# A lower bound on the energy of every unrestricted Hartree–Fock determinant with a given spin projection: 6 electrons in 5 orbitals of fulminic acid with its C–N–O angle at 100°

Fulminic acid (CHNO, SMILES C#[N+][O-]), with its C–N–O angle set to 100°. It lies in the xy plane. Bond lengths in Å: C–N 1.15; N–O 1.18. We keep 6 electrons in 5 localized RHF/6-31G* orbitals, and freeze the other 16. Filled in the mean field: 1 = sp(N), 2 = πz(C–N), 3 = pz(O). Empty: 4 = p(C), 5 = πz*(C–N–O).

H = Σ h_pq E_pq + ½ Σ (pq|rs) (E_pq E_rs − δ_qr E_ps), where E_pq = a†_p↑ a_q↑ + a†_p↓ a_q↓. It is defined by these rounded integrals, in millihartree, with h_pq = h_qp and (pq|rs) = (qp|rs) = (rs|pq). Any others are zero.
h11 = −2996, h22 = −2586, h33 = −2618, h44 = −2195, h55 = −2434, h14 = −50, h23 = −263, h25 = 358, h35 = 98
(11|11) = 764, (11|22) = 442, (11|33) = 377, (11|44) = 364, (11|55) = 547, (22|22) = 535, (22|33) = 337, (22|44) = 479, (22|55) = 495, (33|33) = 695, (33|44) = 358, (33|55) = 432, (44|44) = 573, (44|55) = 433, (55|55) = 555
(12|12) = 21, (13|13) = 6, (14|14) = 27, (15|15) = 53, (23|23) = 18, (24|24) = 19, (25|25) = 128, (34|34) = 6, (35|35) = 79, (45|45) = 12
(11|14) = 72, (11|23) = 54, (11|25) = −142, (11|35) = −73, (22|14) = −15, (22|23) = 8, (22|25) = 15, (22|35) = −63, (33|14) = 2, (33|23) = 9, (33|25) = −67, (33|35) = 117, (44|14) = −44, (44|23) = −13, (44|25) = 66, (44|35) = −23, (55|14) = 17, (55|23) = 32, (55|25) = −76, (55|35) = −49
(12|13) = 9, (12|15) = −29, (12|24) = −3, (12|34) = 1, (12|45) = −6, (13|15) = −17, (13|24) = 1, (13|45) = −1, (14|23) = 11, (14|25) = −38, (14|35) = −8, (15|24) = −6, (15|34) = −1, (15|45) = 3, (23|25) = −41, (23|35) = −16, (24|34) = −3, (24|45) = 12, (25|35) = 9, (34|45) = −1

Proved bounds are rounded outwards, and the gaps between them come from the printed numbers. Means, estimates and other approximate numbers below are rounded one at a time, so a list of them can miss its exact total in the last digit, and one that shows as zero may just be small.

Let E be the lowest energy of any single determinant with three up and three down electrons, whose orbitals are real combinations of these and may differ between the spins. A self-consistent field calculation finds only a stationary point. The aim is to prove how far below it the global minimum can be.

## The energy as a quadratic polynomial

A determinant is described by a density matrix γ for each spin, which is symmetric, has γ² = γ, and has the number of electrons as its trace. The mean-field determinant |22200⟩ has the energy −9872. If δ↑ and δ↓ are the changes in γ from it, and δ is their sum, the energy changes by exactly
Σ_σ tr F_σ δ_σ + ½ Σ (pq|rs) δ_pq δ_rs − ½ Σ_σ Σ (pr|qs) δ_σpq δ_σrs.
Its Fock matrix F_σpq = h_pq + Σ (pq|rs)(γ↑ + γ↓)_rs − Σ (pr|qs) γ_σrs is
for both spins: F11 = −621, F22 = −532, F33 = −519, F44 = 155, F55 = 254, F14 = −1, F23 = −147, F35 = 1
The exchange term makes this polynomial non-convex. But we may add Σ_σ tr Λ_σ (γ_σ² − γ_σ) for any symmetric matrices Λ, as that is zero for every determinant. It adds tr Λ δ² to the quadratic part. If that makes it positive definite, completing the square gives a lower bound. We settle for the first such bound that comes within 2 millihartree of our upper bound, if one does.

## The natural multipliers

To cancel the linear terms among the filled orbitals and among the empty ones, take Λ = γ (μ − F) γ + (1 − γ)(F − μ)(1 − γ), where μ is free because the trace of δ_σ is zero. That leaves only the elements of F between filled and empty orbitals, which vanish at a stationary point. Choose μ to make the quadratic part as positive as possible:
for both spins, μ = −112: Λ11 = 509, Λ22 = 420, Λ33 = 407, Λ44 = 267, Λ55 = 366, Λ23 = 147

Two kinds of change are most likely to make the quadratic part negative, because they move the two spins oppositely and so cost no Coulomb energy. Let Δ = F_aa − F_ii, averaged over the spins that move. Rotating a filled orbital i towards an empty one a, with δ↑_ia = −δ↓_ia = x, gives 2x² (Δ − (ii|aa) − (ia|ia)). Moving occupation, with δ↑_aa = −δ↑_ii = −δ↓_aa = δ↓_ii = x, gives 2x² (Δ − ½ (ii|ii) − ½ (aa|aa) + (ia|ia)).

| i → a | Δ | bracket for rotating | bracket for moving occupation |
| --- | --- | --- | --- |
| 1 → 4 | 776 | 385 | 134.5 |
| 1 → 5 | 875 | 275 | 268.5 |
| 2 → 4 | 687 | 189 | 152 |
| 2 → 5 | 786 | 163 | 369 |
| 3 → 4 | 674 | 310 | 46 |
| 3 → 5 | 773 | 262 | 227 |

Here the quadratic part isn't positive. Its lowest eigenvalue, for tr δ↑² + tr δ↓² = 1, is about −33. For example, with the nonzero elements
δ↑33 = −2, δ↑44 = 2, δ↑23 = 1, δ↑25 = 1, δ↑35 = −1, δ↓33 = 2, δ↓44 = −2, δ↓23 = −1, δ↓25 = −1, δ↓35 = 1
it is −426. Either there is a lower determinant, or these multipliers are too weak to show that there isn't.

Going downhill numerically from 40 random starts finds nothing that is even a millihartree lower.

## Using the limits on the occupations

So far nothing says directly that each occupation lies between 0 and 1. The term (pp|pp) δ↑_pp δ↓_pp can then be negative even for a filled or an empty orbital, by taking one spin's occupation outside that range. But γ↑_pp γ↓_pp and (1 − γ↑_pp)(1 − γ↓_pp) are nonnegative, so we may subtract multiples of them, which cancels part of that term. Tuning for the most positive quadratic part, with a penalty on large multiples, and then rounding, subtract
101(1 − γ↑22)(1 − γ↓22) + 308(1 − γ↑33)(1 − γ↓33) + 128 γ↑44 γ↓44 + 58 γ↑55 γ↓55

Use the same rule for Λ. Choose μ to make the quadratic part as positive as possible, and round:
for both spins, μ = −141: Λ11 = 480, Λ22 = 391, Λ33 = 378, Λ44 = 296, Λ55 = 395, Λ23 = 147

An exact Cholesky factorization shows that the quadratic part is positive definite on traceless δ↑ and δ↓. Its lowest eigenvalue, for tr δ↑² + tr δ↓² = 1, is about 19. Completing the square on the linear terms that remain puts the polynomial's minimum at most 0.1 below −9872, so E ≥ −9872.1.

## What correlation adds

Let E′ be the lowest energy of any state of 6 electrons.

H is small enough to diagonalize numerically, so we use the ground state and its energy to choose a short trial state, allowing up to six configurations and 20 determinants in all. For an upper bound, mix these configurations, where |↑22↓0⟩ means a†_1↑ a†_2↑ a†_2↓ a†_3↑ a†_3↓ a†_4↓ acting on the vacuum, and so on:
φ1 = |22200⟩
φ2 = |20202⟩
φ3 = |22002⟩
φ4 = |↑↑2↓↓⟩ + |↑↓2↑↓⟩ − 2|↑↓2↓↑⟩ − 2|↓↑2↑↓⟩ + |↓↑2↓↑⟩ + |↓↓2↑↑⟩
φ5 = |02202⟩
φ6 = |↑22↓0⟩ − |↓22↑0⟩
The determinant |22200⟩ has the energy −2·2996 − 2·2586 − 2·2618 + 764 + 535 + 695 + 4·442 + 4·377 + 4·337 − 2·21 − 2·6 − 2·18 = −9872. By the Slater–Condon rules, the lower triangle of ⟨φi|H + 9872|φj⟩ is
φ1: 0
φ2: 128, 938
φ3: 79, 18, 1226
φ4: 228, 192, 0, 9612
φ5: 53, 21, 6, −36, 987
φ6: −2, 0, 0, −1248, 6, 932
Take ψ′ = 50 φ1 − 6 φ2 − 3 φ3 − φ4 − 2 φ5 − φ6. Then ⟨ψ′|H + 9872|ψ′⟩ = −73494 and ⟨ψ′|ψ′⟩ = 2563, so E′ ≤ −9872 − 73494/2563 ≤ −9900.6.

So no such determinant comes within 28.5 of the true energy.

## Result

So −9872.1 ≤ E ≤ −9872.0 is proved for this Hamiltonian. No such determinant is more than 0.1 below the mean-field one.

# The same method for 6 electrons in 5 orbitals of fulminic acid with its C–N–O angle at 120°

Fulminic acid (CHNO, SMILES C#[N+][O-]), with its C–N–O angle set to 120°. It lies in the xy plane. Bond lengths in Å: C–N 1.15; N–O 1.18. We keep 6 electrons in 5 localized RHF/6-31G* orbitals, and freeze the other 16. Filled in the mean field: 1 = p(C) − sp(N), 2 = πz(C–N), 3 = πz(N–O). Empty: 4 = π*(C–N), 5 = πz*(C–N–O).

H = Σ h_pq E_pq + ½ Σ (pq|rs) (E_pq E_rs − δ_qr E_ps), where E_pq = a†_p↑ a_q↑ + a†_p↓ a_q↓. It is defined by these rounded integrals, in millihartree, with h_pq = h_qp and (pq|rs) = (qp|rs) = (rs|pq). Any others are zero.
h11 = −2929, h22 = −2624, h33 = −2540, h44 = −2246, h55 = −2373, h14 = 181, h23 = −261, h25 = 312, h35 = 129
(11|11) = 641, (11|22) = 472, (11|33) = 378, (11|44) = 474, (11|55) = 515, (22|22) = 531, (22|33) = 331, (22|44) = 485, (22|55) = 487, (33|33) = 657, (33|44) = 306, (33|55) = 446, (44|44) = 557, (44|55) = 447, (55|55) = 537
(12|12) = 22, (13|13) = 6, (14|14) = 110, (15|15) = 32, (23|23) = 22, (24|24) = 18, (25|25) = 127, (34|34) = 3, (35|35) = 102, (45|45) = 16
(11|14) = −112, (11|23) = 48, (11|25) = −96, (11|35) = −77, (22|14) = 7, (22|23) = 11, (22|25) = 9, (22|35) = −79, (33|14) = −41, (33|23) = 16, (33|25) = −81, (33|35) = 121, (44|14) = 37, (44|23) = −3, (44|25) = 39, (44|35) = −67, (55|14) = −51, (55|23) = 33, (55|25) = −70, (55|35) = −43
(12|13) = 7, (12|15) = −15, (12|24) = 2, (12|34) = −5, (12|45) = 15, (13|15) = −13, (13|24) = −4, (13|34) = −1, (13|45) = 4, (14|23) = −32, (14|25) = 88, (14|35) = 12, (15|24) = 12, (15|34) = 3, (15|45) = −9, (23|25) = −48, (23|35) = −18, (24|34) = −2, (24|45) = 8, (25|35) = 4, (34|45) = −5

Let E be the lowest energy of any single determinant with three up and three down electrons, whose orbitals are real combinations of these and may differ between the spins.

## The energy as a quadratic polynomial

The mean-field determinant |22200⟩ has the energy −9733.
Its Fock matrix F_σpq = h_pq + Σ (pq|rs)(γ↑ + γ↓)_rs − Σ (pr|qs) γ_σrs is
for both spins: F11 = −616, F22 = −531, F33 = −493, F44 = 153, F55 = 262, F23 = −145, F35 = −1

## The natural multipliers

Choose μ to make the quadratic part as positive as possible:
for both spins, μ = −97: Λ11 = 519, Λ22 = 434, Λ33 = 396, Λ44 = 250, Λ55 = 359, Λ23 = 145

| i → a | Δ | bracket for rotating | bracket for moving occupation |
| --- | --- | --- | --- |
| 1 → 4 | 769 | 185 | 280 |
| 1 → 5 | 878 | 331 | 321 |
| 2 → 4 | 684 | 181 | 158 |
| 2 → 5 | 793 | 179 | 386 |
| 3 → 4 | 646 | 337 | 42 |
| 3 → 5 | 755 | 207 | 260 |

Here the quadratic part isn't positive. Its lowest eigenvalue, for tr δ↑² + tr δ↓² = 1, is about −47. For example, with the nonzero elements
δ↑33 = −1, δ↑44 = 1, δ↑35 = −1, δ↓33 = 1, δ↓44 = −1, δ↓35 = 1
it is −6. Either there is a lower determinant, or these multipliers are too weak to show that there isn't.

Going downhill numerically from 40 random starts finds nothing that is even a millihartree lower.

## Using the limits on the occupations

Tuning for the most positive quadratic part, with a penalty on large multiples, and then rounding, subtract
89(1 − γ↑22)(1 − γ↓22) + 527(1 − γ↑33)(1 − γ↓33) + 121 γ↑44 γ↓44

Use the same rule for Λ. Choose μ to make the quadratic part as positive as possible, and round:
for both spins, μ = −135: Λ11 = 481, Λ22 = 396, Λ33 = 358, Λ44 = 288, Λ55 = 397, Λ23 = 145

An exact Cholesky factorization shows that the quadratic part is positive definite on traceless δ↑ and δ↓. Its lowest eigenvalue, for tr δ↑² + tr δ↓² = 1, is about 15. Completing the square on the linear terms that remain puts the polynomial's minimum at most 0.1 below −9733, so E ≥ −9733.1.

## What correlation adds

Let E′ be the lowest energy of any state of 6 electrons.

H is small enough to diagonalize numerically, so we use the ground state and its energy to choose a short trial state, allowing up to six configurations and 20 determinants in all. For an upper bound, mix these configurations, where |↑22↓0⟩ means a†_1↑ a†_2↑ a†_2↓ a†_3↑ a†_3↓ a†_4↓ acting on the vacuum, and so on:
φ1 = |22200⟩
φ2 = |↑↑2↓↓⟩ + |↑↓2↑↓⟩ − 2|↑↓2↓↑⟩ − 2|↓↑2↑↓⟩ + |↓↑2↓↑⟩ + |↓↓2↑↑⟩
φ3 = |20202⟩
φ4 = |22002⟩
φ5 = |02220⟩
φ6 = |↑22↓0⟩ − |↓22↑0⟩
The determinant |22200⟩ has the energy −2·2929 − 2·2624 − 2·2540 + 641 + 531 + 657 + 4·472 + 4·378 + 4·331 − 2·22 − 2·6 − 2·22 = −9733. By the Slater–Condon rules, the lower triangle of ⟨φi|H + 9733|φj⟩ is
φ1: 0
φ2: −528, 10734
φ3: 127, −438, 960
φ4: 102, 0, 22, 1124
φ5: 110, −438, 0, 0, 1060
φ6: 0, −810, 0, 0, 298, 1030
Take ψ′ = 20 φ1 + φ2 − 2 φ3 − 2 φ4 − 2 φ5 + φ6. Then ⟨ψ′|H + 9733|ψ′⟩ = −23032 and ⟨ψ′|ψ′⟩ = 426, so E′ ≤ −9733 − 23032/426 ≤ −9787.0.

So no such determinant comes within 53.9 of the true energy.

## Result

So −9733.1 ≤ E ≤ −9733.0 is proved for this Hamiltonian. No such determinant is more than 0.1 below the mean-field one.

# The same method for 6 electrons in 5 orbitals of fulminic acid with its C–N–O angle at 180°

Fulminic acid (CHNO, SMILES C#[N+][O-]), with its C–N–O angle set to 180°. It lies in the xy plane. Bond lengths in Å: C–N 1.15; N–O 1.18. We keep 6 electrons in 5 localized RHF/6-31G* orbitals, and freeze the other 16. Filled in the mean field: 1 = π(C–N), 2 = πz(C–N), 3 = pz(O). Empty: 4 = π*(C–N–O), 5 = πz*(C–N–O).

H = Σ h_pq E_pq + ½ Σ (pq|rs) (E_pq E_rs − δ_qr E_ps), where E_pq = a†_p↑ a_q↑ + a†_p↓ a_q↓. It is defined by these rounded integrals, in millihartree, with h_pq = h_qp and (pq|rs) = (qp|rs) = (rs|pq). Any others are zero.
h11 = −2740, h22 = −2738, h33 = −2470, h44 = −2309, h55 = −2269, h14 = 276, h23 = −198, h25 = 291, h35 = 66
(11|11) = 547, (11|22) = 503, (11|33) = 319, (11|44) = 516, (11|55) = 480, (22|22) = 547, (22|33) = 327, (22|44) = 480, (22|55) = 516, (33|33) = 687, (33|44) = 371, (33|55) = 388, (44|44) = 523, (44|55) = 485, (55|55) = 523
(12|12) = 22, (13|13) = 2, (14|14) = 143, (15|15) = 14, (23|23) = 20, (24|24) = 14, (25|25) = 143, (34|34) = 6, (35|35) = 80, (45|45) = 19
(11|14) = −49, (11|23) = 7, (11|25) = −43, (11|35) = −58, (22|14) = −43, (22|23) = 7, (22|25) = −49, (22|35) = −69, (33|14) = −72, (33|23) = 39, (33|25) = −75, (33|35) = 135, (44|14) = −42, (44|23) = 9, (44|25) = −39, (44|35) = −36, (55|14) = −39, (55|23) = 9, (55|25) = −42, (55|35) = −43
(12|15) = −3, (12|24) = −3, (12|34) = −5, (12|45) = 18, (13|15) = −5, (13|24) = −5, (14|23) = −40, (14|25) = 115, (14|35) = −13, (15|24) = 14, (15|45) = −2, (23|25) = −49, (23|35) = 9, (24|45) = −2, (25|35) = −13, (34|45) = −4

Let E be the lowest energy of any single determinant with three up and three down electrons, whose orbitals are real combinations of these and may differ between the spins.

## The energy as a quadratic polynomial

The mean-field determinant |22200⟩ has the energy −9607.
Its Fock matrix F_σpq = h_pq + Σ (pq|rs)(γ↑ + γ↓)_rs − Σ (pr|qs) γ_σrs is
for both spins: F11 = −573, F22 = −573, F33 = −513, F44 = 262, F55 = 262, F23 = −138, F35 = 1

## The natural multipliers

Choose μ to make the quadratic part as positive as possible:
for both spins, μ = −53: Λ11 = 520, Λ22 = 520, Λ33 = 460, Λ44 = 315, Λ55 = 315, Λ23 = 138

| i → a | Δ | bracket for rotating | bracket for moving occupation |
| --- | --- | --- | --- |
| 1 → 4 | 835 | 176 | 443 |
| 1 → 5 | 835 | 341 | 314 |
| 2 → 4 | 835 | 341 | 314 |
| 2 → 5 | 835 | 176 | 443 |
| 3 → 4 | 775 | 398 | 176 |
| 3 → 5 | 775 | 307 | 250 |

An exact Cholesky factorization shows that the quadratic part is positive definite on traceless δ↑ and δ↓. Its lowest eigenvalue, for tr δ↑² + tr δ↓² = 1, is about 8.5. Completing the square on the linear terms that remain puts the polynomial's minimum at most 0.1 below −9607, so E ≥ −9607.1.

Going downhill numerically from 40 random starts gets only about 0.0034 below the mean field, so we keep the mean-field determinant.

## What correlation adds

Let E′ be the lowest energy of any state of 6 electrons.

H is small enough to diagonalize numerically, so we use the ground state and its energy to choose a short trial state, allowing up to six configurations and 20 determinants in all. For an upper bound, mix these configurations, where |↑↓2↑↓⟩ means a†_1↑ a†_2↓ a†_3↑ a†_3↓ a†_4↑ a†_5↓ acting on the vacuum, and so on:
φ1 = |22200⟩
φ2 = |↑↑2↓↓⟩ + |↑↓2↑↓⟩ − 2|↑↓2↓↑⟩ − 2|↓↑2↑↓⟩ + |↓↑2↓↑⟩ + |↓↓2↑↑⟩
φ3 = |20202⟩
φ4 = |02220⟩
φ5 = |22002⟩
The determinant |22200⟩ has the energy −2·2740 − 2·2738 − 2·2470 + 547 + 547 + 687 + 4·503 + 4·319 + 4·327 − 2·22 − 2·2 − 2·20 = −9607. By the Slater–Condon rules, the lower triangle of ⟨φi|H + 9607|φj⟩ is
φ1: 0
φ2: −690, 13386
φ3: 143, −582, 962
φ4: 143, −582, 0, 962
φ5: 80, 0, 20, 0, 1368
Take ψ′ = 20 φ1 + φ2 − 2 φ3 − 2 φ4 − φ5. Then ⟨ψ′|H + 9607|ψ′⟩ = −26494 and ⟨ψ′|ψ′⟩ = 421, so E′ ≤ −9607 − 26494/421 ≤ −9669.9.

So no such determinant comes within 62.8 of the true energy.

## Result

So −9607.1 ≤ E ≤ −9607.0 is proved for this Hamiltonian. No such determinant is more than 0.1 below the mean-field one.

# The same method for one N–F σ bond and two lone pairs of difluoramine with its N–F3 bond stretched to 1.90 Å

Difluoramine (F₂HN, SMILES FNF, with its heavy atoms numbered from the left), with its N–F3 bond stretched from 1.38 to 1.90 Å. We keep 6 electrons in 4 localized RHF/6-31G* orbitals, and freeze the other 20. Filled in the mean field: 1 = s(F1), 2 = sp(N), 3 = σ(N–F3). Empty: 4 = σ*(N–F3).

H = Σ h_pq E_pq + ½ Σ (pq|rs) (E_pq E_rs − δ_qr E_ps), where E_pq = a†_p↑ a_q↑ + a†_p↓ a_q↓. It is defined by these rounded integrals, in units of 10 millihartree, with h_pq = h_qp and (pq|rs) = (qp|rs) = (rs|pq). Any others are zero.
h11 = −346, h22 = −294, h33 = −249, h44 = −249, h13 = 1, h23 = −11, h24 = −6, h34 = −28
(11|11) = 97, (11|22) = 30, (11|33) = 24, (11|44) = 31, (22|22) = 82, (22|33) = 39, (22|44) = 56, (33|33) = 65, (33|44) = 54, (44|44) = 60
(14|14) = 1, (23|23) = 2, (24|24) = 6, (34|34) = 20
(11|12) = 1, (11|13) = 1, (11|14) = 1, (11|24) = −1, (11|34) = 6, (22|12) = −1, (22|34) = 16, (33|14) = −1, (33|23) = 2, (33|24) = 5, (33|34) = −12, (44|12) = −1, (44|23) = 1, (44|24) = 2, (44|34) = 4
(14|24) = −1, (23|24) = 4, (23|34) = 1, (24|34) = −1

Let E be the lowest energy of any single determinant with three up and three down electrons, whose orbitals are real combinations of these and may differ between the spins.

## The energy as a quadratic polynomial

The mean-field determinant |2220⟩ has the energy −1166.
Its Fock matrix F_σpq = h_pq + Σ (pq|rs)(γ↑ + γ↓)_rs − Σ (pr|qs) γ_σrs is
for both spins: F11 = −141, F22 = −76, F33 = −60, F44 = 6, F13 = 2, F14 = −1, F23 = −9, F24 = 1

## The natural multipliers

Choose μ to make the quadratic part as positive as possible:
for both spins, μ = −6: Λ11 = 135, Λ22 = 70, Λ33 = 54, Λ44 = 12, Λ13 = −2, Λ23 = 9

| i → a | Δ | bracket for rotating | bracket for moving occupation |
| --- | --- | --- | --- |
| 1 → 4 | 147 | 115 | 69.5 |
| 2 → 4 | 82 | 20 | 17 |
| 3 → 4 | 66 | −8 | 23.5 |

Here the quadratic part isn't positive. Its lowest eigenvalue, for tr δ↑² + tr δ↓² = 1, is about −8.4. For example, with the nonzero elements
δ↑34 = 1, δ↓34 = −1
it is −16. Either there is a lower determinant, or these multipliers are too weak to show that there isn't.

## A lower determinant

Going downhill numerically from 40 random starts, and keeping the lowest result, leads to these orbitals, as unnormalized combinations of orbitals 1 to 4:
for spin up: (1, 0, 0, 0), (0, 1, 0, 0.12) and (0, 0, 1, −0.33)
for spin down: (1, 0, 0, 0.02), (0, 1, 0, −0.13) and (0, 0, 1, 0.41)
Its occupations are about (2.00, 1.97, 1.76, 0.27), and its mean of S² is about 0.46. Evaluating its energy exactly gives E ≤ −1167.41, which is about 1.41 below the mean field.

Its Fock matrix, which the working uses unrounded, has these elements, apart from any that round to zero:
for spin up: F11 = −138.8, F22 = −68, F33 = −66.5, F44 = 5.5, F12 = −0.1, F13 = 1.7, F14 = −0.5, F23 = −10.3, F24 = −6.6, F34 = 25.7
for spin down: F11 = −138.8, F22 = −73.2, F33 = −48.7, F44 = −0.6, F12 = −0.1, F13 = 2.4, F14 = −1.4, F23 = −10.1, F24 = 6.6, F34 = −22.4

With the same rule for Λ about this determinant, the best choice is μ = −12 for spin up and μ = −27 for spin down.

The quadratic part's lowest eigenvalue is then about −2.9, which isn't enough.

## Using the limits on the occupations

Tuning for the most positive quadratic part, with a penalty on large multiples, and then rounding, subtract
75(1 − γ↑33)(1 − γ↓33)

With the same rule for Λ about this determinant, the best choice is μ = −18 for spin up and μ = −23 for spin down.

The quadratic part's lowest eigenvalue is then about −1.4, which isn't enough.

## Tuning all the multipliers

Large enough multipliers always make the quadratic part positive, but they leave a linear term, and completing the square then costs something. Tuning all the multipliers numerically for the best bound, with a safety margin so that the quadratic part stays positive when they are rounded, gives
for spin up: Λ11 = 118.3, Λ22 = 51.1, Λ33 = 47.8, Λ44 = 34.5, Λ12 = 0.1, Λ13 = −1.7, Λ14 = 0.6, Λ23 = 8, Λ24 = −1.9, Λ34 = −6.4
for spin down: Λ11 = 117.4, Λ22 = 50.7, Λ33 = 48.1, Λ44 = 35.6, Λ12 = 0.1, Λ13 = −1.9, Λ14 = 0.8, Λ23 = 8, Λ24 = −1.6, Λ34 = −6.6
and, in place of any earlier ones, the nonnegative products to subtract are 109.1(1 − γ↑11)(1 − γ↓11).

An exact Cholesky factorization shows that the quadratic part is positive definite on traceless δ↑ and δ↓. Its lowest eigenvalue, for tr δ↑² + tr δ↓² = 1, is about 0.14. Completing the square on the linear terms that remain puts the polynomial's minimum at most 1.47 below −1167.41, so E ≥ −1168.88.

That leaves room for a lower determinant, so we try 260 more random starts, but they do no better than the first 40.

## What correlation adds

Let E′ be the lowest energy of any state of 6 electrons.

H is small enough to diagonalize numerically, so we use the ground state and its energy to choose a short trial state, allowing up to six configurations and 20 determinants in all. For an upper bound, mix these configurations, where |22↑↓⟩ means a†_1↑ a†_1↓ a†_2↑ a†_2↓ a†_3↑ a†_4↓ acting on the vacuum, and so on:
φ1 = |2220⟩
φ2 = |2202⟩
φ3 = |22↑↓⟩ − |22↓↑⟩
φ4 = |2↑↓2⟩ − |2↓↑2⟩
φ5 = |2022⟩
The determinant |2220⟩ has the energy −2·346 − 2·294 − 2·249 + 97 + 82 + 65 + 4·30 + 4·24 + 4·39 − 2·2 = −1166. By the Slater–Condon rules, the lower triangle of ⟨φi|H + 1166|φj⟩ is
φ1: 0
φ2: 20, 81
φ3: 0, 32, 104
φ4: 2, −16, 6, 110
φ5: 6, 2, −8, −12, 94
Take ψ′ = 20 φ1 − 5 φ2 + φ3 − φ4 − φ5. Then ⟨ψ′|H + 1166|ψ′⟩ = −2467 and ⟨ψ′|ψ′⟩ = 430, so E′ ≤ −1166 − 2467/430 ≤ −1171.73.

So no such determinant comes within 2.85 of the true energy.

## Result

So −1168.88 ≤ E ≤ −1167.41 is proved for this Hamiltonian. No such determinant is more than 1.47 below the one that was found.

# The same method for one N–F σ bond and two lone pairs of difluoramine with its N–F3 bond stretched to 2.80 Å

Difluoramine (F₂HN, SMILES FNF, with its heavy atoms numbered from the left), with its N–F3 bond stretched from 1.38 to 2.80 Å. We keep 6 electrons in 4 localized RHF/6-31G* orbitals, and freeze the other 20. Filled in the mean field: 1 = s(F1), 2 = sp(N), 3 = σ(N–F3). Empty: 4 = σ*(N–F3).

H = Σ h_pq E_pq + ½ Σ (pq|rs) (E_pq E_rs − δ_qr E_ps), where E_pq = a†_p↑ a_q↑ + a†_p↓ a_q↓. It is defined by these rounded integrals, in units of 10 millihartree, with h_pq = h_qp and (pq|rs) = (qp|rs) = (rs|pq). Any others are zero.
h11 = −343, h22 = −284, h33 = −196, h44 = −237, h13 = 1, h23 = −3, h24 = −3, h34 = −33
(11|11) = 98, (11|22) = 30, (11|33) = 20, (11|44) = 32, (22|22) = 82, (22|33) = 31, (22|44) = 54, (33|33) = 58, (33|44) = 42, (44|44) = 53
(14|14) = 1, (23|23) = 2, (24|24) = 7, (34|34) = 21
(11|12) = 1, (11|14) = 1, (11|24) = −1, (11|34) = 8, (22|12) = −1, (22|34) = 19, (33|23) = 1, (33|24) = 2, (33|34) = −16, (44|12) = −1, (44|24) = 1, (44|34) = 8
(14|24) = −1, (23|24) = 4, (24|34) = −1

Let E be the lowest energy of any single determinant with three up and three down electrons, whose orbitals are real combinations of these and may differ between the spins.

## The energy as a quadratic polynomial

The mean-field determinant |2220⟩ has the energy −1088.
Its Fock matrix F_σpq = h_pq + Σ (pq|rs)(γ↑ + γ↓)_rs − Σ (pr|qs) γ_σrs is
for both spins: F11 = −145, F22 = −82, F33 = −38, F44 = −10, F13 = 1, F14 = 1, F23 = −2, F24 = −1, F34 = 1

## The natural multipliers

Choose μ to make the quadratic part as positive as possible:
for both spins, μ = −9: Λ11 = 136, Λ22 = 73, Λ33 = 29, Λ44 = −1, Λ13 = −1, Λ23 = 2

| i → a | Δ | bracket for rotating | bracket for moving occupation |
| --- | --- | --- | --- |
| 1 → 4 | 135 | 102 | 60.5 |
| 2 → 4 | 72 | 11 | 11.5 |
| 3 → 4 | 28 | −35 | −6.5 |

Here the quadratic part isn't positive. Its lowest eigenvalue, for tr δ↑² + tr δ↓² = 1, is about −24. For example, with the nonzero elements
δ↑33 = −1, δ↑44 = 1, δ↑34 = 1, δ↓33 = 1, δ↓44 = −1, δ↓34 = −1
it is −179. Either there is a lower determinant, or these multipliers are too weak to show that there isn't.

## A lower determinant

Going downhill numerically from 40 random starts, and keeping the lowest result, leads to these orbitals, as unnormalized combinations of orbitals 1 to 4:
for spin up: (1, 0, 0, −0.01), (0, 1, 0, 0.13) and (0, 0, 1, −0.54)
for spin down: (1, 0, 0, 0), (0, 1, 0, −0.04) and (0, 0, 1, 1.37)
Its occupations are about (2.00, 1.99, 1.13, 0.89), and its mean of S² is about 0.98. Evaluating its energy exactly gives E ≤ −1102.80, which is about 14.80 below the mean field.

Its Fock matrix, which the working uses unrounded, has these elements, apart from any that round to zero:
for spin up: F11 = −133.9, F22 = −56.7, F33 = −58.7, F44 = −0.4, F12 = −0.7, F13 = 1.1, F14 = 1.3, F23 = −4.7, F24 = −8.2, F34 = 44.9
for spin down: F11 = −134.3, F22 = −66.9, F33 = −14.1, F44 = −27.6, F12 = −0.2, F13 = 1, F14 = 0.8, F23 = −1.9, F34 = −21.4

With the same rule for Λ about this determinant, the best choice is μ = −4 for spin up and μ = −19 for spin down.

The quadratic part's lowest eigenvalue is then about −4.5, which isn't enough.

## Using the limits on the occupations

Tuning for the most positive quadratic part, with a penalty on large multiples, and then rounding, subtract
90(1 − γ↑33)(1 − γ↓33) + 19 γ↑44 γ↓44

With the same rule for Λ about this determinant, the best choice is μ = −9 for spin up and μ = −16 for spin down.

The quadratic part's lowest eigenvalue is then about −1.5, which isn't enough.

## Tuning all the multipliers

Tuning all the multipliers numerically for the best bound, with a safety margin so that the quadratic part stays positive when they are rounded, gives
for spin up: Λ11 = 117.4, Λ22 = 50.5, Λ33 = 32.8, Λ44 = 43.3, Λ12 = 0.5, Λ13 = −0.8, Λ14 = −0.5, Λ23 = 1.4, Λ24 = 0.1, Λ34 = −11.2
for spin down: Λ11 = 118.6, Λ22 = 52.6, Λ33 = 54.2, Λ44 = 23.9, Λ12 = 0.2, Λ13 = −0.7, Λ14 = −1, Λ23 = −0.1, Λ24 = 0.5, Λ34 = −0.7
and, in place of any earlier ones, the nonnegative products to subtract are 173.1(1 − γ↑11)(1 − γ↓11) + 68.6(1 − γ↑22)(1 − γ↓22).

An exact Cholesky factorization shows that the quadratic part is positive definite on traceless δ↑ and δ↓. Its lowest eigenvalue, for tr δ↑² + tr δ↓² = 1, is about 0.12. Completing the square on the linear terms that remain puts the polynomial's minimum at most 4.94 below −1102.8, so E ≥ −1107.74.

That leaves room for a lower determinant, so we try 260 more random starts, but they do no better than the first 40.

## Result

So −1107.74 ≤ E ≤ −1102.80 is proved for this Hamiltonian. No such determinant is more than 4.94 below the one that was found.